Excited levels of a sum of two powers, bounded by tangent power laws

In the continuum in three dimensions, H = −∇² + V(r) (ħ = 1, mass ½), with V(r) = √r − 15/r. A level (n,ℓ) has n radial nodes and angular momentum ℓ. Bound (0,5), (1,4), (2,2), (0,6), (2,3), (4,0), (1,5), (0,12) and (0,20), with errors relative to each level's kinetic energy.

Bounds are rounded outwards (lower ones down, upper ones up). Errors and gaps come from the printed numbers.

Here V′ = 15/r² + 0.5/√r is positive, and V″ = −30/r³ − 0.25/r^(3/2). If V is a convex function of h(r), each tangent c + a h lies below V and bounds every level from below, by min–max. Concavity gives upper bounds. Any contact radius t is valid. The tables round the best t, and give the tangent's a and c, the level in the potential a h, and the bound that results. Errors are measured from the middle of the node count's intervals, in the last table.

For h = −1/r, rV″ + 2V′ = 0.75/√r is positive, so V is convex in h. Then a = 15 + 0.5t^(3/2) and c = 1.5√t. The Coulomb levels give E ≥ c − 0.25a²/N², with N = n + ℓ + 1. This is best where t³V′ = 15t + 0.5t^(5/2) equals 2N².
level | N | t | a | c | level of a h | lower | error
(0,5) | 6 | 3.8 | 18.704 | 2.9240 | −2.4294 | 0.494 | 2.3%
(1,4) | 6 | 3.8 | 18.704 | 2.924 | −2.429 | 0.49 | 6.6%
(2,2) | 5 | 2.9 | 17.47 | 2.554 | −3.052 | −0.50 | 8.1%
(0,6) | 7 | 4.8 | 20.258 | 3.2863 | −2.0938 | 1.192 | 2.5%
(2,3) | 6 | 3.8 | 18.704 | 2.924 | −2.429 | 0.49 | 10%
(4,0) | 5 | 2.9 | 17.47 | 2.554 | −3.052 | −0.50 | 11%
(1,5) | 7 | 4.8 | 20.26 | 3.286 | −2.094 | 1.19 | 7.3%
(0,12) | 13 | 10.5 | 32.012 | 4.8606 | −1.5159 | 3.344 | 2.6%
(0,20) | 21 | 17.3 | 50.978 | 6.2390 | −1.4732 | 4.765 | 2.1%

For h = r², rV″ − V′ = −45/r² − 0.75/√r is negative, so V is concave in h. Then a = 7.5/t³ + 0.25/t^(3/2) and c = 0.75√t − 22.5/t. The oscillator gives E ≤ c + M√a, with M = 4n + 2ℓ + 3. This is best where t³V′ = 15t + 0.5t^(5/2) equals 0.5M².
level | M | t | a | c | level of a h | upper | error
(0,5) | 13 | 4.3 | 0.1224 | −3.677 | 4.548 | 0.88 | 13%
(1,4) | 15 | 5.3 | 0.07087 | −2.519 | 3.993 | 1.48 | 33%
(2,2) | 15 | 5.3 | 0.07087 | −2.519 | 3.993 | 1.48 | 55%
(0,6) | 15 | 5.3 | 0.07087 | −2.519 | 3.993 | 1.48 | 11%
(2,3) | 17 | 6.3 | 0.04580 | −1.689 | 3.638 | 1.95 | 47%
(4,0) | 19 | 7.3 | 0.031955 | −1.0558 | 3.3964 | 2.35 | 78%
(1,5) | 17 | 6.3 | 0.04580 | −1.689 | 3.638 | 1.95 | 28%
(0,12) | 27 | 11 | 0.0124874 | 0.4420 | 3.0172 | 3.460 | 4.9%
(0,20) | 43 | 17.7 | 0.0047097 | 1.8842 | 2.9510 | 4.836 | 2.7%

For h = √r, rV″ + V′/2 = −22.5/r² is negative, so V is concave in h. Then a = 30/t^(3/2) + 1 and c = −45/t. By scaling, E ≤ c + ε a^(4/5), where ε is a node-count bound for −∇² + √r.
level | ε | t | a | c | level of a h | upper | error
(0,5) | 3.4425 | 4.1 | 4.6136 | −10.976 | 11.698 | 0.73 | 7.3%
(1,4) | 3.5728 | 4.7 | 3.9442 | −9.574 | 10.710 | 1.14 | 19%
(2,2) | 3.5025 | 4.4 | 4.2504 | −10.227 | 11.146 | 0.92 | 37%
(0,6) | 3.6516 | 5.1 | 3.60475 | −8.824 | 10.186 | 1.37 | 5.8%
(2,3) | 3.7028 | 5.4 | 3.391 | −8.333 | 9.835 | 1.51 | 30%
(4,0) | 3.7934 | 5.8 | 3.148 | −7.759 | 9.494 | 1.74 | 59%
(1,5) | 3.7705 | 5.7 | 3.2045 | −7.895 | 9.572 | 1.68 | 15%
(0,12) | 4.6426 | 10.8 | 1.84525 | −4.1667 | 7.5789 | 3.413 | 1.9%
(0,20) | 5.6054 | 17.5 | 1.4098 | −2.5714 | 7.3779 | 4.807 | 0.73%

A validated node count gives the true levels. They are shown with the gap between the best bounds above, the uncertified kinetic energy and mean radius, and the local power 1 + rV″/V′ there:
level | E between | envelope gap | ⟨T⟩ | ⟨r⟩ | power
(0,5) | 0.5512 and 0.5513 | 9.6% | 2.46 | 4.11 | −0.67
(1,4) | 0.6555 and 0.6556 | 26% | 2.50 | 4.60 | −0.63
(2,2) | −0.245 and −0.244 | 45% | 3.14 | 3.92 | −0.69
(0,6) | 1.2460 and 1.2461 | 8.4% | 2.12 | 5.10 | −0.58
(2,3) | 0.7471 and 0.7472 | 40% | 2.54 | 5.03 | −0.59
(4,0) | −0.148 and −0.147 | 70% | 3.20 | 4.32 | −0.65
(1,5) | 1.347 and 1.348 | 23% | 2.15 | 5.63 | −0.54
(0,12) | 3.3844 and 3.3845 | 4.5% | 1.53 | 10.8 | −0.19
(0,20) | 4.7962 and 4.7963 | 2.8% | 1.48 | 17.6 | 0.07

Of the eight steps between these levels in order of energy, the envelopes prove (1,5) < (0,12) and (0,12) < (0,20). Convexity in −1/r itself (Baumgartner–Grosse–Martin) puts (1,4) above (0,5), (2,3) above (1,4) and (1,5) above (0,6), in fact by 0.10, 0.092 and 0.10. Concavity in r² puts (2,2) below (1,4), (1,4) below (0,6) and (2,3) below (1,5), in fact by 0.90, 0.59 and 0.60.